Grand potential of free fermions on a three-dimensional net with coordination 3, 4 and 6 at T = 1/2

The infinite net has sites A, B, C and D in each cell (r₁,r₂,r₃). The bonds are A–B, A–D, A–D(0,0,−1), B–B(0,1,0), B–C(−1,0,0), C–D, C–D(0,1,0), D–D(0,0,1) and their translates, where a bare letter means cell 0. Spinless fermions hop with the one-particle matrix h, whose elements are −1 on every bond, with site energies 0 on A, B, D and 2 on C measured from the chemical potential. With Boltzmann's constant 1, bound W = 1/4 − T ln 2 − Ω, where Ω is the grand potential per site.

Bounds are rounded outwards (lower ones down, upper ones up), and the gaps between them come from the printed numbers.

Over h's eigenvalues ε, Ω = ⟨ε⟩/2 − T⟨ln 2cosh(ε/2T)⟩. So W is the mean of g(x) = (1/2) ln cosh(√x) over the spectrum of x = h². As a sum of T ln(1 + x/ν²) over Matsubara frequencies ν, g has derivatives of alternating sign. The absolute entries of h map the site weights (1, 1, 2, 2) to (5, 5, 9, 10), at most 5 times as much, so x ≤ 25.

Summing the squares in a row of hᵏ gives the diagonal of h²ᵏ.
At A, h²: 3×1² = 3; h⁴: 3² + 13×1² = 22; h⁶: 2×8² + 6² + 6×2² + 30×1² = 218; h⁸: 22² + 2×14² + 7×12² + 2×11² + 2×9² + 4×3² + 8×2² + 60×1² = 2416.
At B, h²: 4×1² = 4; h⁴: 4² + 2² + 10×1² = 30; h⁶: 10² + 2×7² + 6² + 2² + 34×1² = 272; h⁸: 30² + 24² + 2×13² + 2×11² + 2×10² + 4×9² + 2×3² + 10×2² + 64×1² = 2702.
At C, h²: 2² + 3×1² = 7; h⁴: 7² + 3×2² + 13×1² = 74; h⁶: 20² + 2×12² + 10² + 2×3² + 3×2² + 34×1² = 852; h⁸: 74² + 2×27² + 24² + 2×18² + 4×16² + 5×12² + 2×9² + 2×6² + 6×3² + 10×2² + 54×1² = 10284.
At D, h²: 6×1² = 6; h⁴: 6² + 2×2² + 18×1² = 62; h⁶: 2×12² + 2×11² + 2×8² + 10×2² + 38×1² = 736; h⁸: 62² + 2×27² + 2×19² + 2×17² + 4×16² + 2×14² + 2×13² + 2×12² + 2×11² + 2×10² + 10×3² + 18×2² + 58×1² = 9306.

For k = 0, 1, …, the moments mₖ = ⟨xᵏ⟩ begin 1, 5, 47, 1039/2, 6177, 154255/2, 2002933/2, 26881249/2. The means of (25 − x)xᵏ begin 20, 78, 1311/2, 13621/2, 154595/2, 926721.

A Gauss, Radau or Lobatto rule replaces the spectrum by a few weighted nodes with the same moments up to order K, fixing none, one or both ends of x's range as nodes. The others are the roots of a polynomial that is orthogonal under the weight which vanishes at those ends. The rule integrates a Hermite interpolant of g, whose remainder has one sign, so rules with a node at 0 give lower bounds and the others upper bounds.
K = 1: Lobatto gives (4/5) g(0) + (1/5) g(25), so W ≥ 0.430.
   Gauss gives g(5), so W ≤ 0.778.
K = 2: Radau gives (22/47) g(0) + (25/47) g(47/5), so W ≥ 0.631.
   Radau gives (200/211) g(39/10) + (11/211) g(25) ≈ 0.6165 + 0.1123, so W ≤ 0.729.
K = 3: Lobatto gives 0.4287 g(0) + 0.55925 g(437/52) + 0.012005 g(25) ≈ 0 + 0.6176 + 0.0259, so W ≥ 0.643.
   Gauss, from the roots of 44x² − 569x + 777, gives 0.64915 g(1.552) + 0.35085 g(11.38) ≈ 0.2052 + 0.4704, so W ≤ 0.676.
K = 4: Radau, from the roots of 1554x² − 25874x + 81755, gives 0.3110 g(0) + 0.4346 g(4.239) + 0.2544 g(12.41) ≈ 0 + 0.300 + 0.360, so W ≥ 0.660.
   Radau, from the roots of 28104x² − 340324x + 406155, gives 0.6160 g(1.342) + 0.3813 g(10.77) + 0.002687 g(25) ≈ 0.172 + 0.494 + 0.006, so W ≤ 0.672.
K = 5: Lobatto, from the roots of 406155x² − 6259689x + 17142404, gives 0.28194 g(0) + 0.42477 g(3.562) + 0.29242 g(11.85) + 0.00087484 g(25) ≈ 0 + 0.2584 + 0.4021 + 0.0019, so W ≥ 0.6624.
   Gauss, from the roots of 50846x³ − 1130194x² + 6342588x − 5008319, gives 0.5291 g(0.9406) + 0.3225 g(7.716) + 0.14840 g(13.571) ≈ 0.1087 + 0.3368 + 0.2220, so W ≤ 0.6675.

Gaps are relative to the last row's midpoint, W ≈ 0.666, and some odd K are skipped.
K | W ≥ | W ≤ | gap/W
6 | 0.6649 | 0.6669 | 0.30%
7 | 0.66515 | 0.66594 | 0.12%
8 | 0.66551 | 0.66585 | 0.051%
10 | 0.665632 | 0.665694 | 0.0093%
12 | 0.665651 | 0.665664 | 0.0020%
14 | 0.6656553 | 0.6656577 | 0.00036%
These rules and 14 exact moments took 0.4 s. The high-temperature series begins 5/4 − 47/24 + 1039/180 − 35003/1680 ≈ −15.77, with growing terms. At K = 8, knowing only x ≤ 50 gives W ≤ 0.66589, and having no ceiling W ≤ 0.66594, which multiply the gap by 1.1 and 1.3.

The derivatives of ½√x tanh(√x/2T) and of √x alternate too. At K = 14, the first gives the energy −0.651358 ≤ ⟨H − μN⟩ ≤ −0.651332 per site, hence for the entropy s = (⟨H − μN⟩ − Ω)/T, 0.221741 ≤ s ≤ 0.221799. The second gives −0.713 ≤ Ω ≤ −0.702 at T = 0.